Density-matrix conditions for a seven-site cluster with 11 bonds in the attractive Hubbard model

The seven sites have one orbital each, and the 11 bonds are 1–2–3–4–5–6, 1–4, 1–6, 2–4, 2–5, 2–6 and 2–7. The Hamiltonian is H = −t Σ hᵢⱼ + U Σ nᵢ↑nᵢ↓, where hᵢⱼ = Σσ (c†ᵢσ cⱼσ + h.c.) hops along a bond. Here t = 1 and U = −2, so energies are in units of t.

We bound E₀, the lowest energy of this finite lattice model with six electrons and any spin, by minimizing ⟨H⟩ under conditions that every two-electron density matrix obeys. The dual solutions are verified in interval arithmetic.

Bounds are rounded outwards (lower ones down, upper ones up). Gaps, gains and their percentages come from the printed numbers.

The one-electron levels are −3.596, −0.674, −0.344, 0, 0.602, 1.804 and 2.208, so six free electrons close a shell below a gap of 0.344. The best determinant found gives E₀ ≤ −12.4290 and a Lanczos vector of spin 0 over 1225 determinants gives E₀ ≤ −12.7387, a correlation energy of 0.3097.

Averaged over spin rotations and the symmetry (1↔5), the one- and two-electron density matrices have 437 distinct entries, which fix ⟨H⟩ and are tied by ⟨Σnᵢ⟩ = 6 and ⟨c†c(Σnᵢ − 6)⟩ = 0. Condition D asks for ⟨A†A⟩ ≥ 0 for every combination A of products cc, which gives blocks of 28 singlet and 21 triplet pairs. Alone, it lets all 15 electron pairs take the ground state of two electrons with the one-body terms divided by 5. That energy is at least −2.4037 for a singlet and −0.8541 for a triplet, so E₀ ≥ 15×(−2.4037) = −36.0555. This puts 4.34 electrons in one orbital.

Q does the same for c†c†, and G for c†c less a constant, with 49 charge and 49 spin operators. T1 and T2 ask for ⟨A†A + AA†⟩ ≥ 0 with A made of ccc or of c†cc, in which three-electron terms cancel; T2 has 343 spin-½ and 147 spin-3/2 operators. Symmetry splits the blocks further.

conditions | largest block | seconds | E₀ ≥ | gap/correlation energy
DQ | 22 | 0.2 | −31.503 | 6059%
DG | 37 | 0.3 | −12.8121 | 24%
DQG | 37 | 0.3 | −12.7893 | 16%
DQG + T1 | 76 | 0.7 | −12.7718 | 11%
DQG + T2 terms within a bond | 54 | 0.4 | −12.7890 | 16%
DQG + T2 terms on any two sites | 99 | 0.7 | −12.7756 | 12%
DQG + T1 + T2 | 234 | 7.5 | −12.7441 | 1.7%

The optima found violate the missing conditions by these lowest eigenvalues, for A with a unit vector of coefficients over distinct products of spin orbitals.

optimum | Q (singlet, triplet) | G (charge, spin) | T1 (spin ½, 3/2) | T2 (spin ½, 3/2)
D | −1.5, −1.5 | −3.1, −8.7 | −1.7, −1.7 | −8.7, −8.7
DQ | imposed | −2.0, −2.1 | −0.48, −0.48 | −2.1, −2.1
DG | −0.026, ≥ 0 | imposed | −0.027, −0.0036 | −0.039, −0.018
DQG | imposed | imposed | −0.0079, −0.0036 | −0.013, −0.0080
DQG + T1 | imposed | imposed | imposed | −0.0052, −0.0033

A most violated T2 operator at the DQG optimum has 3%, 46% and 51% of its weight on one, two and three sites. Of the 0.0452 that T1 and T2 gain together, T1 alone brings 39% and T2 within bonds 1%. Taking one block out of DQG lowers its unrounded bound by 18.531 for G's spin block, 0.023 for Q's singlets, 0.016 for G's charge block, 0.013 for D's singlets and 0.002 for D's triplets, and by under 0.001 for Q's triplets. Some of the uncertified optimal moments compare with the symmetry-averaged trial state's as follows.

moment | DQ | DQG | all five | trial state
⟨n₁⟩ | 0.873 | 0.393 | 0.383 | 0.377
⟨n₂⟩ | 0.715 | 0.675 | 0.663 | 0.660
⟨n₃⟩ | 0.911 | 1.023 | 1.022 | 1.024
⟨n₄⟩ | 0.840 | 0.774 | 0.765 | 0.764
⟨n₆⟩ | 0.872 | 1.028 | 1.027 | 1.031
⟨n₁↑n₁↓⟩ | 2.154 | 0.081 | 0.071 | 0.067
⟨n₂↑n₂↓⟩ | 1.745 | 0.160 | 0.140 | 0.138
⟨n₃↑n₃↓⟩ | 2.260 | 0.361 | 0.357 | 0.357
⟨n₄↑n₄↓⟩ | 2.067 | 0.221 | 0.208 | 0.206
⟨n₆↑n₆↓⟩ | 2.155 | 0.345 | 0.338 | 0.339
⟨h₁₂⟩ | 0.160 | 0.638 | 0.644 | 0.645
⟨h₁₄⟩ | 0.212 | 0.482 | 0.476 | 0.474
⟨h₁₆⟩ | 0.142 | 0.994 | 1.004 | 1.006
⟨h₂₃⟩ | 0.213 | 0.618 | 0.613 | 0.611
⟨h₂₄⟩ | 0.122 | 0.796 | 0.806 | 0.808
⟨S₁·S₂⟩ | −0.008 | −0.034 | −0.036 | −0.037
⟨S₁·S₄⟩ | −0.014 | −0.020 | −0.021 | −0.021
⟨S₁·S₆⟩ | −0.006 | −0.074 | −0.078 | −0.079
⟨S₂·S₃⟩ | −0.014 | −0.032 | −0.035 | −0.035
natural occupation 2 | 0.959 | 1.922 | 1.957 | 1.964
natural occupation 3 | 0.959 | 1.867 | 1.865 | 1.869
natural occupation 4 | 0.959 | 0.124 | 0.109 | 0.107
natural occupation 5 | 0.959 | 0.061 | 0.048 | 0.039

As U varies, the first three rungs give these lower bounds.

U | best determinant | trial spin | E₀ ≤ | DQ | DG | DQG | last gap/correlation energy
−4 | −16.338 | 0 | −17.031 | −61.210 | −17.270 | −17.219 | 27%
1 | −7.884 | 1 | −7.962 | −8.172 | −8.013 | −7.999 | 47%
2 | −6.946 | 1 | −7.224 | −7.738 | −7.359 | −7.338 | 41%
4 | −5.657 | 1 | −6.180 | −7.262 | −6.550 | −6.509 | 63%
8 | −4.237 | 1 | −5.055 | −6.847 | −5.816 | −5.762 | 86%
16 | −3.106 | 1 | −4.156 | −6.553 | −5.327 | −5.256 | 105%